Sharing out the kinetic energy in HeH₂³⁺ as a piece of the body-centred cubic lattice

Nuclei 1–3, of charges 1, 1, 2, are fixed at (0,0,1), (1,1,0) and (1,1,2), in units of 2/√3. An electron in ℝ³, at distances r₁, r₂, r₃ from them, has H = −½Δ − 1/r₁ − 1/r₂ − 2/r₃ in atomic units. How well do fragments of fewer than 3 nuclei bound its ground energy E from below?

Bounds are rounded outwards (lower ones down, upper ones up). Gaps, and the percentages of them closed, come from the printed bounds.

The point group is Cs, and no two sites are equivalent. The distances are
site | to 1 | to 2 | to 3
1 | 0 | 2 | 2
2 | 2 | 0 | 2.31
3 | 2 | 2.31 | 0

If H is an average of Hamiltonians with charges on fewer sites, E is at least the average of their ground energies, since H's ground state is a trial state for each of these fragments. Single atoms do best with charge 4 each and the weights 1/4, 1/4 and 1/2, which gives E ≥ −8. For more sites, a search with linear programs picks weights, and charges in steps of 0.25. Pairs are certified in spheroidal coordinates.

With nearest-neighbour pairs:
−½Δ − 1/r₁ − 3/r₂ (sites 2 apart) ≥ −5.003, weight 1/3
−½Δ − 1/r₁ − 3/r₃ (sites 2 apart) ≥ −5.003, weight 2/3
The charges add up: (1/3)(1) + (2/3)(1) = 1 on {1}; (1/3)(3) = 1 on {2}; (2/3)(3) = 2 on {3}. So E ≥ −(1/3)(5.003) − (2/3)(5.003) ≥ −5.003.

With all pairs:
−½Δ − 2/r₁ − 2/r₃ (sites 2 apart) ≥ −3.185, weight 1/2
−½Δ − 2/r₂ − 2/r₃ (sites 2.31 apart) ≥ −2.992, weight 1/2
The charges add up: (1/2)(2) = 1 on {1}; (1/2)(2) = 1 on {2}; (1/2)(2) + (1/2)(2) = 2 on {3}. So E ≥ −(1/2)(3.185) − (1/2)(2.992) ≥ −3.089.

All 3 nuclei together, with 12 Sturmian shells each, give −2.972 ≤ E ≤ −2.947 in 1.0 s. Gaps are measured from −2.947.
fragments | site sets tried | lower | gap/(−E) | previous gap closed | added time
atoms | 3 | −8 | 171% | – | –
nearest-neighbour pairs | 2 | −5.003 | 70% | 59% | 0.2 s
all pairs | 3 | −3.089 | 4.8% | 93% | 80 ms

By weight, the chosen pairs are 2.16 apart, against 2.10 over all 3 pairs. Searching again without one pair takes −3.089 to −5.003 for {2,3} and −4.936 for {1,3}. The pair bound lets each fragment choose its own state, with these uncertified moments:
state | ⟨−½Δ⟩ | ⟨1/r⟩ at 1 | ⟨1/r⟩ at 2 | ⟨1/r⟩ at 3
{1,3}, charges 2, 2 | 1.75 | 1.23 | – | 1.23
{2,3}, charges 2, 2 | 1.75 | – | 1.19 | 1.19
all 3 | 1.9 | 0.545 | 0.462 | 1.94

The nuclei repel by at least 2.366, so the −3.089 from all pairs, unlike the atoms' bound, puts this geometry above −2, the energy of He⁺ and 2 distant bare nuclei.